Free energy of the three-state Potts antiferromagnet on a three-dimensional net with coordination 5 and 6

The infinite net has sites A, B, C and D in each cell (x,y,z). The bonds are A–A(0,0,1), A–B, A–B(−1,0,0), A–C, A–C(0,−1,0), B–B(0,0,1), B–D, B–D(0,−1,0), C–C(0,0,1), C–D, D–D(0,0,1) and their translates, where a bare letter means cell 0. Each site has one of the colours a, b, c, and δᵢⱼ is 1 for equal colours and 0 otherwise. The Boltzmann weight has a factor (3/4)^δᵢⱼ for each bond. Z sums these weights on a box of N sites with free boundaries. Bound p = lim (ln Z)/N, which is −βf per site.

Bounds are rounded outwards (lower ones down, upper ones up), and the gaps between them come from the printed numbers.

The best product state found is uniform. By Gibbs–Bogoliubov, p is at least any state's entropy plus its mean log weight, here ln 3 + (11/12) ln(3/4), so p ≥ 0.8349.

Order the sites by z, then y, then x, then letter, and write the weight as a product of one factor W per site, which depends on that site and on a few earlier ones, its shield. Summing over the last site turns its W into a number R(shield), and so on backwards, so each site multiplies Z by between min R and max R. Moving a positive factor from some sites in one W to their translates in another leaves p unchanged, and can make R more even. Each site is numbered 0, and its shield 1, 2, … is the first k of its list, but always includes those before the semicolon, with which it interacts.
A: B(−1,0,0), C(0,−1,0), A(0,0,−1); D(0,−1,0), C(0,0,−1), B(0,0,−1), D(0,0,−1), C(1,−1,0), A(0,1,−1)
B: A, D(0,−1,0), B(0,0,−1); C(1,−1,0), D(0,0,−1), A(1,0,−1), D(1,−1,0), B(0,1,−1), C(1,0,−1)
C: A, C(0,0,−1); B, A(0,1,−1), D(0,0,−1), B(0,1,−1), D(−1,0,0), C(0,1,−1), B(−1,1,−1)
D: C, B, D(0,0,−1); B(0,1,−1), A(0,1,−1), A(1,1,−1), D(0,1,−1), A, C(0,1,−1)
Shield states are listed up to permuting the colours.

With nothing moved, only the sites that interact with site 0 matter.
A: W = (3/4)^(δ₀₁ + δ₀₂ + δ₀₃), so R(aaa) = 27/64 + 2 = 155/64, R(aab) = R(aba) = R(abb) = 9/16 + 3/4 + 1 = 37/16, R(abc) = 3×3/4 = 9/4.
B: W = (3/4)^(δ₀₁ + δ₀₂ + δ₀₃), so R(aaa) = 27/64 + 2 = 155/64, R(aab) = R(aba) = R(abb) = 9/16 + 3/4 + 1 = 37/16, R(abc) = 3×3/4 = 9/4.
C: W = (3/4)^(δ₀₁ + δ₀₂), so R(aa) = 9/16 + 2 = 41/16, R(ab) = 2×3/4 + 1 = 5/2.
D: W = (3/4)^(δ₀₁ + δ₀₂ + δ₀₃), so R(aaa) = 27/64 + 2 = 155/64, R(aab) = R(aba) = R(abb) = 9/16 + 3/4 + 1 = 37/16, R(abc) = 3×3/4 = 9/4.
Hence 9/4 × 9/4 × 5/2 × 9/4 ≤ e^(4p) ≤ 155/64 × 155/64 × 41/16 × 155/64, and 0.837 ≤ p ≤ 0.899.

At k = 3, move factors from 1,2 of D to 0,3 of C.
A: W = (3/4)^(δ₀₁ + δ₀₂ + δ₀₃), so R(aaa) = 27/64 + 2 = 155/64, R(aab) = R(aba) = R(abb) = 9/16 + 3/4 + 1 = 37/16, R(abc) = 3×3/4 = 9/4.
B: W = (3/4)^(δ₀₁ + δ₀₂ + δ₀₃), so R(aaa) = 27/64 + 2 = 155/64, R(aab) = R(aba) = R(abb) = 9/16 + 3/4 + 1 = 37/16, R(abc) = 3×3/4 = 9/4.
C: W = (3/4)^(δ₀₁ + δ₀₂) · (22/21)^δ₀₃, so R(aaa) = 33/56 + 2 = 145/56, R(aab) = 9/16 + 22/21 + 1 = 877/336, R(aba) = R(abb) = 11/14 + 3/4 + 1 = 71/28, R(abc) = 2×3/4 + 22/21 = 107/42.
D: W = (3/4)^(δ₀₁ + δ₀₂ + δ₀₃) · (21/22)^δ₁₂, so R(aaa) = 0.4027 + 2×0.9545 ≈ 2.312, R(aab) = 0.5369 + 0.7159 + 0.9545 ≈ 2.207, R(aba) = R(abb) = 0.563 + 0.750 + 1 = 2.313, R(abc) = 3×0.750 = 2.250.
Hence, rounding outwards, 9/4 × 9/4 × 71/28 × 2.207 ≤ e^(4p) ≤ 155/64 × 155/64 × 877/336 × 2.313, and 0.835 ≤ p ≤ 0.892.

At k = 4, move factors from 1,2 of A to 0,4 of B; 2,3 of A to 0,4 of C; 1,2 of B to 0,4 of A; 2,3 of B to 0,4 of D and 1,2 of D to 0,3 of C.
A: W = (3/4)^(δ₀₁ + δ₀₂ + δ₀₃) · (42/43)^δ₁₂ · (35/36)^(−δ₀₄ + δ₂₃), so R(aaaa) = 2.311, R(aaab) = 2.327, R(aaba) = 2.274, R(aabb) = 2.280, R(aabc) = 2.287, R(abaa) = 2.329, R(abab) = 2.334, R(abac) = 0.5625 + 0.7500 + 1.0286 ≈ 2.341, R(abba) = 2.269, R(abbb) = 0.729 + 0.563 + 0.972 = 2.264, R(abbc) = 2.276, R(abca) = R(abcb) = R(abcc) = 2.271.
B: W = (3/4)^(δ₀₁ + δ₀₂ + δ₀₃) · (43/42)^δ₀₄ · (35/36)^δ₁₂ · (43/44)^δ₂₃, so R(aaaa) = 2.311, R(aaab) = 2.324, R(aaba) = 0.560 + 0.729 + 0.972 = 2.261, R(aabb) = 2.266, R(aabc) = 2.271, R(abaa) = 2.326, R(abab) = 2.330, R(abac) = 0.5625 + 0.7500 + 1.0238 ≈ 2.336, R(abba) = 2.277, R(abbb) = 2.273, R(abbc) = 2.283, R(abca) = R(abcb) = R(abcc) = 2.268.
C: W = (3/4)^(δ₀₁ + δ₀₂) · (36/35)^(δ₀₃ + δ₀₄), so R(aaaa) = 2.595, R(aaab) = R(aaba) = 2.607, R(aabb) = 0.56250 + 1.05796 + 1 ≈ 2.620, R(aabc) = 2.620, R(abaa) = R(abbb) = 2.543, R(abab) = R(abba) = 2×0.7714 + 1 ≈ 2.543, R(abcc) = 2.558, and otherwise R = 2.550.
D: W = (3/4)^(δ₀₁ + δ₀₂ + δ₀₃) · (44/43)^δ₀₄ · (35/36)^δ₁₂, so R(aaaa) = 2.364, R(aaab) = 0.410 + 0.995 + 0.972 = 2.377, R(aaba) = 0.560 + 0.729 + 0.972 = 2.261, R(aabb) = 2.265, R(aabc) = 2.271, R(abaa) = R(abbb) = 2.326, R(abab) = R(abba) = 2.330, R(abac) = R(abbc) = 2.336, R(abca) = R(abcb) = R(abcc) = 2.267.
Hence, rounding outwards, 2.263 × 2.261 × 2.542 × 2.260 ≤ e^(4p) ≤ 2.342 × 2.337 × 2.621 × 2.378, and 0.845 ≤ p ≤ 0.883.

Next, arbitrary moved factors are optimized for each side separately, the lower one by a local search. The upper bound is then the Markov entropy decomposition, which replaces the entropy per site by that of a site given its shield. Gaps are relative to Δ = p − 0.8349, the gain over uniformly random states, which is 0.0247 at the midpoint of the best bounds.
k | shield states | p ≥ | p ≤ | gap/Δ | time
2 | 17 | 0.837 | 0.899 | 251% | 0.09 s
3 | 20 | 0.839 | 0.892 | 215% | 0.1 s
4 | 56 | 0.847 | 0.877 | 121% | 0.1 s
5 | 164 | 0.852 | 0.870 | 73% | 0.2 s
6 | 488 | 0.8567 | 0.8625 | 23% | 0.3 s
7 | 1,460 | 0.8570 | 0.8618 | 19% | 0.8 s
8 | 4,376 | 0.8575 | 0.8614 | 16% | 2 s
9 | 13,124 | 0.8582 | 0.8609 | 11% | 8 s

The Bethe approximation, 0.8593, is not excluded by the bounds. At k = 6, the upper bound is 0.899 with nothing moved, no better with one-site factors, 0.8632 with pairs and 0.8625 with triples, as with all factors.

The local distribution that attains the k = 9 upper bound has, uncertified, ⟨δᵢⱼ⟩ = 0.266, against 0.333 in the product state. With the weight (3/4)^(δᵢⱼ) changed to w^(δᵢⱼ), the bounds on p are these.
w | product state ≥ | k = 6 ≥ | k = 6 ≤
2/5 | 0.427 | 0.435 | 0.568
3/5 | 0.630 | 0.693 | 0.723
2/3 | 0.726 | 0.768 | 0.784
3/4 | 0.834 | 0.8567 | 0.8625
4/5 | 0.894 | 0.9075 | 0.9104
5/6 | 0.931 | 0.9406 | 0.9423
10/11 | 1.011 | 1.01387 | 1.01411